Temple's inequality by Wick ordering in two dimensions

(a) A particle in two dimensions has H = −∇² + V with V = 2x⁴ + y⁴/5 − xy²/2 + 4y² (ħ²/2m = 1). E₀ is its lowest energy. Enclose E₀ from the mean and variance of H in a Gaussian.
(b) As in (a), with V = 2x⁴ + y⁴/2 − xy²/2 + 4y².
(c) As in (a), with V = 2x⁴ + y⁴ − xy²/2 + 4y².

Bounds are rounded outwards (lower ones down, upper ones up), and energy variances are rounded up. Gaps and percentages come from the rounded numbers as printed.

(a) The ground state is unchanged by every reversal of coordinates that keeps V; let E₁ be the next such level. With V₀ = 9x²/4 + 4y²,
  V − V₀ = 2(x² − 11/16)² + (1/5)(y² − 5x/4)² + 3x²/16 − 121/128
V₀'s first such excited state is the one that grows as x times its Gaussian, at 3/2 + 2 + 3 = 13/2, so E₁ ≥ 13/2 − 121/128 > 11/2 = ρ. If E₁ ≥ ρ, then (H − E₀)(H − ρ) ≥ 0, so a state of mean energy η < ρ and variance σ² gives Temple's bounds η − σ²/(ρ − η) ≤ E₀ ≤ η.

If a Gaussian φ² gives x the variance α, the Wick powers :x²: = x² − α, :x³: = x³ − 3αx and :x⁴: = x⁴ − 6αx² + 3α² are orthogonal, with ⟨(:xⁿ:)²⟩ = n!αⁿ. Mixed powers are their products. In them, the constant term of Hφ/φ is η and the rest gives σ².

Take φ = e^(−x² − y²), with variances (1/4, 1/4). Then
  Hφ/φ = 2x⁴ + y⁴/5 − xy²/2 − 4x² + 4
    = 2:x⁴: + (1/5):y⁴: − (1/2):xy²: − :x²: + (3/10):y²: − (1/8):x: + 273/80
  σ² = 2²(3/32) + (1/5)²(3/32) + (1/2)²(1/32) + (1/8) + (3/10)²(1/8) + (1/8)²(1/4) ≤ 0.527
with 71% of that from :x⁴:. So η = 273/80 and E₀ ≥ 273/80 − 0.527/(11/2 − 273/80) > 3.160.

So 3.160 ≤ E₀ ≤ 3.413, a gap of 7.5% of the zero-point energy. Numerically (uncertified) E₀ ≈ 3.3701. On the same scale the lower bound misses it by 6.2%, and the upper by 1.3%.

(b) With V₀ = 4x² + 4y²,
  V − V₀ = 2(x² − y²/16 − 1)² + (63/128)(y² − 32/63)² + (1/4)(xy − y)² − 134/63
V₀'s first such excited state is the one that grows as x times its Gaussian, at 2 + 2 + 4 = 8, so E₁ ≥ 8 − 134/63 > 29/5 = ρ.

Take φ = e^(−x² − y²), with variances (1/4, 1/4). Then
  Hφ/φ = 2x⁴ + y⁴/2 − xy²/2 − 4x² + 4
    = 2:x⁴: + (1/2):y⁴: − (1/2):xy²: − :x²: + (3/4):y²: − (1/8):x: + 111/32
  σ² = 2²(3/32) + (1/2)²(3/32) + (1/2)²(1/32) + (1/8) + (3/4)²(1/8) + (1/8)²(1/4) ≤ 0.606
with 62% of that from :x⁴:. So η = 111/32 and E₀ ≥ 111/32 − 0.606/(29/5 − 111/32) > 3.208.

So 3.208 ≤ E₀ ≤ 3.469, a gap of 7.6% of the zero-point energy. Numerically (uncertified) E₀ ≈ 3.4197. On the same scale the lower bound misses it by 6.2%, and the upper by 1.4%.

(c) With V₀ = 4x² + 4y²,
  V − V₀ = 2(x² − y²/8 − 1)² + (31/32)(y² − 16/31)² + (1/2)(xy − y/2)² + 3y²/8 − 70/31
V₀'s first such excited state is the one that grows as x times its Gaussian, at 2 + 2 + 4 = 8, so E₁ ≥ 8 − 70/31 > 57/10 = ρ.

Take φ = e^(−x² − y²), with variances (1/4, 1/4). Then
  Hφ/φ = 2x⁴ + y⁴ − xy²/2 − 4x² + 4
    = 2:x⁴: + :y⁴: − (1/2):xy²: − :x²: + (3/2):y²: − (1/8):x: + 57/16
  σ² = 2²(3/32) + (3/32) + (1/2)²(1/32) + (1/8) + (3/2)²(1/8) + (1/8)²(1/4) ≤ 0.887
with 42% of that from :x⁴:. So η = 57/16 and E₀ ≥ 57/16 − 0.887/(57/10 − 57/16) > 3.147.

Take φ = e^(−x² − 5y²/4), with variances (1/4, 1/5). Then
  Hφ/φ = 2x⁴ + y⁴ − xy²/2 − 4x² − 9y²/4 + 9/2
    = 2:x⁴: + :y⁴: − (1/2):xy²: − :x²: − (21/20):y²: − (1/10):x: + 709/200
  σ² = 2²(3/32) + (24/625) + (1/2)²(1/50) + (1/8) + (21/20)²(2/25) + (1/10)²(1/4) ≤ 0.635
with 59% of that from :x⁴:. So η = 709/200 and E₀ ≥ 709/200 − 0.635/(57/10 − 709/200) > 3.250.

So 3.250 ≤ E₀ ≤ 3.545, a gap of 8.4% of the zero-point energy. Numerically (uncertified) E₀ ≈ 3.4933. On the same scale the lower bounds 3.147 and 3.250 miss it by 9.9% and 7.0%, and the upper bounds 3.563 and 3.545 by 2.0% and 1.5%.